An electron in a nanocrystal of tetrahedral symmetry with 28 facets

In nm, the crystal is cut out by x + y ≤ 7, x + y + z ≤ 7 and 2x + y + z ≤ 12, with their images under permutations of x, y and z and changes of two signs. Bound the lowest eigenvalue λ of the continuum −∇² with hard walls, and the confinement energy 38.1λ/m meV for an effective mass of m = 0.13 electron masses.

Bounds are rounded outwards (lower ones down, upper ones up). Gaps, percentages and energies in meV come from the printed bounds.

facet | copies | corners | area | distance from (0, 0, 0) | copies×area/distance
x + y = 7 | 12 | (7/2, 7/2, −7/2), (1, 6, −1), (2, 5, 0), (5, 2, 0), (6, 1, −1) | 41√2/4 | 7√2/2 | 246/7
x + y + z = 7 | 4 | (5, 0, 2), (5, 2, 0), (2, 5, 0), (0, 5, 2), (0, 2, 5), (2, 0, 5) | 37√3/2 | 7√3/3 | 222/7
2x + y + z = 12 | 12 | (6, 1, −1), (5, 2, 0), (5, 0, 2), (6, −1, 1) | 2√6 | 2√6 | 12

The volume is 287 + 518/3 + 96 = 1667/3, and a ball of that volume has a lower level (Faber–Krahn), so λ ≥ 0.3794. A trial state that is constant on scaled copies of the surface gives λ ≤ π²Σ(area/distance)/(3×volume) ≈ π²×78.857/(3×555.67), at most 0.4669.

The section at height z or −z has the area S = 90 − 6z − 3z² for 0 ≤ z ≤ 1, 90 − 6z − 3z² for 1 ≤ z ≤ 2, 98 − 14z − z² for 2 ≤ z ≤ 7/2, 147 − 42z + 3z² for 7/2 ≤ z ≤ 5 and 192 − 56z + 4z² for 5 ≤ z ≤ 6. By Faber–Krahn in the plane it costs at least V = (2.4048255…)²π/S, so the lowest level of −f″ + Vf is a lower bound. With each slab's least V, integrate −f″ + Vf = 0.342f downwards from f(6) = 0:

down to z | largest S | V ≥ | −f′/f
5.6 | 3.840 | 4.73 | 3.06
5.2 | 8.960 | 2.02 | 1.73
4.8 | 14.52 | 1.25 | 1.25
4.4 | 20.28 | 0.895 | 0.986
4 | 27.00 | 0.672 | 0.804
3.6 | 34.68 | 0.523 | 0.664
3.2 | 42.96 | 0.422 | 0.550
2.8 | 50.96 | 0.356 | 0.456
2.4 | 58.64 | 0.309 | 0.374
2 | 66.00 | 0.275 | 0.302
1.6 | 72.72 | 0.249 | 0.236
1.2 | 78.48 | 0.231 | 0.175
0.8 | 83.28 | 0.218 | 0.117
0.4 | 87.12 | 0.208 | 0.060
0 | 90.00 | 0.201 | 0.0029

With no node and f still growing at the middle, λ ≥ 0.342. Among states even under x ↔ y and x ↔ −y, Liu's Crouzeix–Raviart bound (12038 faces) puts the first two levels above 0.385 and 0.708. Given the second, Lehmann–Goerisch turns each Ritz upper bound into a lower one, here with polynomials on 98 tetrahedra:

degree | functions | lower | upper | gap/upper | time
2 | 113 | 0.397 | 0.431 | 7.9% | 30 ms
3 | 398 | 0.4156 | 0.4169 | 0.31% | 60 ms
4 | 966 | 0.41616 | 0.41649 | 0.079% | 0.1 s
6 | 3343 | 0.416338 | 0.416394 | 0.013% | 0.8 s

With 0.416338 ≤ λ ≤ 0.416394, the energy is 122.019 to 122.036 meV, of which Faber–Krahn proves 91% and the slices 82%. The lowest level that is odd under x ↔ y lies in [0.8215, 0.8234], by the same method, so it is 118.72 to 119.31 meV higher.